Ten impenetrable particles of unequal masses

Point particles of masses 1, 1, 4, 4, 4, 4, 1, 4, 4 and 1 keep that order in a hard box of length 1. H = −Σ(1/mᵢ)∂ᵢ², and ψ vanishes at every contact, so this is a billiard in a 10-simplex. Bound its ground energy E, in units of π².

Bounds are rounded outwards (lower ones down, upper ones up). Percentages come from the printed bounds.

Equal masses m are free fermions with E = 385/m, and adding mass lowers E, so 385/4 ≤ E ≤ 385.

Let s₀, …, s₁₀ be the gaps. Their product φ is positive, and its local energy Hφ/φ, whose minimum is a lower bound (Barta), is 2/(s₀s₁) + 2/(s₁s₂) + 1/(2s₂s₃) + 1/(2s₃s₄) + 1/(2s₄s₅) + 1/(2s₅s₆) + 2/(s₆s₇) + 1/(2s₇s₈) + 1/(2s₈s₉) + 2/(s₉s₁₀). Apply AM–GM with the weights (7, 6, 3, 4, 4, 3, 7, 3, 3, 8)/48. The resulting monomial is least at s = (7, 13, 9, 7, 8, 7, 10, 10, 6, 11, 8)/96, so π²E ≥ 8×48³/(6¹²·7³⁵·8²⁴·9⁹·10²⁰·11¹¹·12¹²·13¹³·16⁸)^(1/48), or E ≥ 121.2.

Dropping the kinetic energy of every (k + 1)-th particle turns it into a wall that may stand anywhere. A block between walls costs e/length², and by Hölder the blocks together cost at least (Σ∛e)³. Unequal blocks are triangles and tetrahedra, certified by finite elements. Their e and all cube roots are rounded down.

k | frozen particles | blocks' masses and e | cost
1 | 1, 3, 5, 7, 9 | (1) 1; (4) 1/4; (4) 1/4; (4) 1/4; (1) 1 | (1 + 0.629 + 0.629 + 0.629 + 1)³ ≥ 58.72
1 | 2, 4, 6, 8, 10 | (1) 1; (4) 1/4; (4) 1/4; (1) 1; (4) 1/4 | (1 + 0.629 + 0.629 + 1 + 0.629)³ ≥ 58.72
2 | 1, 4, 7, 10 | (1, 4) 2.812; (4, 4) 5/4; (4, 4) 5/4 | (1.411 + 1.077 + 1.077)³ ≥ 45.30
2 | 2, 5, 8 | (1) 1; (4, 4) 5/4; (4, 1) 2.812; (4, 1) 2.812 | (1 + 1.077 + 1.411 + 1.411)³ ≥ 117.5
2 | 3, 6, 9 | (1, 1) 5; (4, 4) 5/4; (1, 4) 2.812; (1) 1 | (1.709 + 1.077 + 1.411 + 1)³ ≥ 140.3
3 | 1, 5, 9 | (1, 4, 4) 6.327; (4, 1, 4) 6.027; (1) 1 | (1.849 + 1.819 + 1)³ ≥ 101.7
3 | 2, 6, 10 | (1) 1; (4, 4, 4) 7/2; (1, 4, 4) 6.327 | (1 + 1.518 + 1.849)³ ≥ 83.28
3 | 3, 7 | (1, 1) 5; (4, 4, 4) 7/2; (4, 4, 1) 6.327 | (1.709 + 1.518 + 1.849)³ ≥ 130.7
3 | 4, 8 | (1, 1, 4) 9.474; (4, 4, 1) 6.327; (4, 1) 2.812 | (2.115 + 1.849 + 1.411)³ ≥ 155.2

Each particle moves in k of its k + 1 rows, so E ≥ 58.72 + 58.72 ≥ 117.4, E ≥ (45.30 + 117.5 + 140.3)/2 ≥ 151.5 and E ≥ (101.7 + 83.28 + 130.7 + 155.2)/3 ≥ 156.9. From above, try Πsᵃ, with a power a for each gap.

gap | adjacent Σ1/m | a | Σ(1/m)/(2a − 1) | mean s
s₀ | 1 | 3/2 | 1/2 | 4/45 = 0.089
s₁ | 1 + 1 = 2 | 2 | 2/3 | 5/45 = 0.111
s₂ | 1 + 1/4 = 5/4 | 7/4 | 1/2 | 4.5/45 = 0.100
s₃ | 1/4 + 1/4 = 1/2 | 5/4 | 1/3 | 3.5/45 = 0.078
s₄ | 1/4 + 1/4 = 1/2 | 5/4 | 1/3 | 3.5/45 = 0.078
s₅ | 1/4 + 1/4 = 1/2 | 5/4 | 1/3 | 3.5/45 = 0.078
s₆ | 1/4 + 1 = 5/4 | 7/4 | 1/2 | 4.5/45 = 0.100
s₇ | 1 + 1/4 = 5/4 | 7/4 | 1/2 | 4.5/45 = 0.100
s₈ | 1/4 + 1/4 = 1/2 | 5/4 | 1/3 | 3.5/45 = 0.078
s₉ | 1/4 + 1 = 5/4 | 7/4 | 1/2 | 4.5/45 = 0.100
s₁₀ | 1 | 3/2 | 1/2 | 4/45 = 0.089

With Σ(2a + 1) = 45 and the fourth column's sum, Dirichlet's integral gives π²E ≤ 44×43×5/4. A polynomial factor improves on it:

degree | terms | E ≤ | excess over 156.9 | time
0 | 1 | 239.7 | 53% | 9 ms
1 | 11 | 238.0 | 52% | 10 ms
2 | 66 | 218.0 | 39% | 20 ms
3 | 286 | 213.3 | 36% | 0.2 s

So 156.9 ≤ E ≤ 213.3, where the lower bound is that of k = 3. The last trial state has the mean gaps (0.093, 0.118, 0.102, 0.075, 0.074, 0.074, 0.100, 0.100, 0.074, 0.099, 0.091).